He⁺ in a hard sphere with a magnetic field

In atomic units and without spin, H = ½(p + A)² − 2/r, with A = ½(−y, x, 0), in the continuum ball r < 2, with ψ = 0 at its wall. Enclose E, the lowest level with L_z = −2 and odd parity in z. Levels are counted within that sector.

Bounds are rounded outwards (lower ones and floors down, upper ones up). Gaps come from the printed numbers.

Split off U = 0.125(x² + y²), which is at least 0 in the ball. The rest, including ½L_z, separates, and local energies bound its first levels:
level | orbital | at least
1 | 4f | 3.572
2 | 6h | 8.547
3 | 5f | 10.689

Try f = r³(2 − r)Y(3, −2), where Y(ℓ, m) are normalized spherical harmonics with Condon–Shortley signs.
  (x² + y²)Y(3, −2) = r²[(2/3)Y(3, −2) − (2√11/33)Y(5, −2)], and ⟨r²⟩ = 30/13.
With ⟨½p²⟩ = 55/8 and ⟨1/r⟩ = 11/16, E ≤ 6.875 − 1.375 − 1 + 5/26 ≤ 4.693, and the variance is 25.14. Temple's bound E ≥ ⟨H⟩ − variance/(ρ − ⟨H⟩) needs a floor ρ under level 2 but above ⟨H⟩, and 8.547 is one.

With ρ = 8.547 as the floor for level 2, the single function f gives about 4.6923 − 25.14/3.855, so E ≥ −1.9. Two orthogonal functions, each normalized, do better:
function | row of H | row of H² | coefficient
r³(2 − r)Y(3, −2) | 4.6923, 3.1797 | 47.1593, 122.1263 | 20
r³(2 − r)(r − 3/2)Y(3, −2) | 3.1797, 14.3333 | 122.1263, 468.6106 | −5
That mixture has ⟨H⟩ ≈ 1599.3125/425 ≈ 3.7631, ⟨H²⟩ ≈ 6153.725/425 ≈ 14.4794 and variance 0.318, so 3.696 ≤ E ≤ 3.764.

Lehmann's lower bound is Temple's for the best mixture. Here it and Ritz's upper bound use polynomials in r, x, y and z that vanish at the wall, and Δ ≈ 4.97 is the distance to level 2.
degree | functions | Lehmann from 8.547 | Ritz | gap/Δ | seconds, given the matrices
4 | 1 | −1.9 | 4.7 | 1.3 | 0.003
5 | 2 | 3.698 | 3.739 | 0.0082 | 0.003
6 | 4 | 3.7215 | 3.7307 | 0.0019 | 0.003
7 | 6 | 3.72805 | 3.72866 | 1.2e-4 | 0.003
8 | 9 | 3.728582 | 3.728598 | 3.2e-6 | 0.003
10 | 16 | 3.7285960926 | 3.7285960993 | 1.3e-9 | 0.004

The best function has ⟨x² + y²⟩ ≈ 1.24 (f has 1.54), and its largest weights are 0.99990 on Y(3, −2) and 1.0e-4 on Y(5, −2) (uncertified).

Scaling the applied field:
factor | steps in s | level 2's floor before | after | lower | upper
0.1 | 0 | 9.447 | 9.447 | 4.47382 | 4.47383
0.3 | 0 | 9.247 | 9.247 | 4.28639 | 4.28640
0.7 | 0 | 8.847 | 8.847 | 3.94909 | 3.94910
1 | 0 | 8.547 | 8.547 | 3.72859 | 3.72860
1.3 | 0 | 8.247 | 8.247 | 3.53538 | 3.53539